Overlapping pair projectors on a ring of eight sites

Each site has d states, and Pᵢⱼ projects two sites on the pair state (i,j) = Σₖ|kk⟩/√d. Enclose the lowest eigenvalue E₀ of
  (a) H = −P₁₂ − 4P₁₈ − 4P₂₃ − P₃₄ − 4P₄₅ − P₅₆ − 4P₆₇ − P₇₈, with d = 3
  (b) H = −4P₁₂ − 4P₁₈ − 2P₂₃ − P₃₄ − 2P₄₅ − P₅₆ − 2P₆₇ − 4P₇₈, with d = 3

Bounds, including intermediate ones, are rounded outwards (lower ones down, upper ones up). Percentages come from the rounded numbers as printed.

(a) Giving each term its own lowest eigenvalue, E₀ ≥ −20. Two projectors that share a site obey PP′P = P/d², so their ranges overlap by 1/d. Divide each bond's coupling into weights w for its two ends. Around one site, Σ wP is then at most the top eigenvalue of the Gram matrix with diagonal w and other entries √(ww′)/d. That matrix is diagonal plus rank one, so a number λ, no less than any w, is at least that eigenvalue if Σ w/(dλ − (d − 1)w) ≤ 1. Split −H into the left sides of
  (1/2)P₁₂ + 2P₁₈ ≤ 2.08, as 0.5/5.24 + 2/2.24 ≤ 0.9883
  (1/2)P₁₂ + 2P₂₃ ≤ 2.08, as 0.5/5.24 + 2/2.24 ≤ 0.9883
  2P₂₃ + (1/2)P₃₄ ≤ 2.08, as 2/2.24 + 0.5/5.24 ≤ 0.9883
  (1/2)P₃₄ + 2P₄₅ ≤ 2.08, as 0.5/5.24 + 2/2.24 ≤ 0.9883
  2P₄₅ + (1/2)P₅₆ ≤ 2.08, as 2/2.24 + 0.5/5.24 ≤ 0.9883
  (1/2)P₅₆ + 2P₆₇ ≤ 2.08, as 0.5/5.24 + 2/2.24 ≤ 0.9883
  2P₆₇ + (1/2)P₇₈ ≤ 2.08, as 2/2.24 + 0.5/5.24 ≤ 0.9883
  2P₁₈ + (1/2)P₇₈ ≤ 2.08, as 2/2.24 + 0.5/5.24 ≤ 0.9883
So E₀ ≥ −16.64.

For an upper bound, take 4a + b with a = (1,8)(2,3)(4,5)(6,7), b = (1,2)(3,8)(4,5)(6,7). Two such products, drawn together, form loops, and overlap by d^(loops − pairs). Pᵢⱼ multiplies that by 1 if i and j are an odd number of steps apart on a loop, by 1/d if an even number, and by 1/d² if on different loops. So
  ⟨a|H|a⟩ = −(16 + 4/9) = −148/9
  ⟨a|b⟩ = 1/3, ⟨a|H|b⟩ = −(1/3)(17 + 3/9) = −52/9
  ⟨b|H|b⟩ = −(9 + 11/9) = −92/9
and ⟨H⟩ = [16·(−148/9) + 8·(−52/9) − 92/9]/[16 + 8·(1/3) + 1] = −2876/177 ≤ −16.2485.

Hence −16.64 ≤ E₀ ≤ −16.2485, a gap of 2.8% of the trial energy's depth below the spectrum's mean (at −20/9). Numerically (uncertified) E₀ ≈ −16.4992, so the upper bound has 64% of the slack.

(b) Term by term, E₀ ≥ −20. Split −H into the left sides of
  2P₁₂ + 2P₁₈ ≤ 8/3, as 2/4 + 2/4 = 1
  2P₁₂ + 2P₂₃ ≤ 8/3, as 2/4 + 2/4 = 1
  P₃₄ + P₄₅ ≤ 4/3, as 1/2 + 1/2 = 1
  P₄₅ + P₅₆ ≤ 4/3, as 1/2 + 1/2 = 1
  2P₆₇ + 2P₇₈ ≤ 8/3, as 2/4 + 2/4 = 1
  2P₁₈ + 2P₇₈ ≤ 8/3, as 2/4 + 2/4 = 1
So E₀ ≥ −40/3 ≥ −13.3334.

For an upper bound, take a + b + c with a = (1,2)(3,4)(5,6)(7,8), b = (1,2)(3,6)(4,5)(7,8), c = (1,8)(2,3)(4,5)(6,7). So
  ⟨a|H|a⟩ = −(10 + 10/9) = −100/9
  ⟨a|b⟩ = 1/3, ⟨a|H|b⟩ = −(1/3)(12 + 8/9) = −116/27
  ⟨a|c⟩ = 1/27, ⟨a|H|c⟩ = −(1/27)(20) = −20/27
  ⟨b|H|b⟩ = −(10 + 10/9) = −100/9
  ⟨b|c⟩ = 1/9, ⟨b|H|c⟩ = −(1/9)(18 + 2/9) = −164/81
  ⟨c|H|c⟩ = −(10 + 10/9) = −100/9
and ⟨H⟩ = [−100/9 + 2·(−116/27) + 2·(−20/27) − 100/9 + 2·(−164/81) − 100/9]/[1 + 2·(1/3) + 2·(1/27) + 1 + 2·(1/9) + 1] = −3844/321 ≤ −11.9750.

Hence −13.3334 ≤ E₀ ≤ −11.9750, a gap of 14% of the trial energy's depth below the spectrum's mean (at −20/9). Numerically E₀ ≈ −12.5080, so the lower bound has 61% of the slack.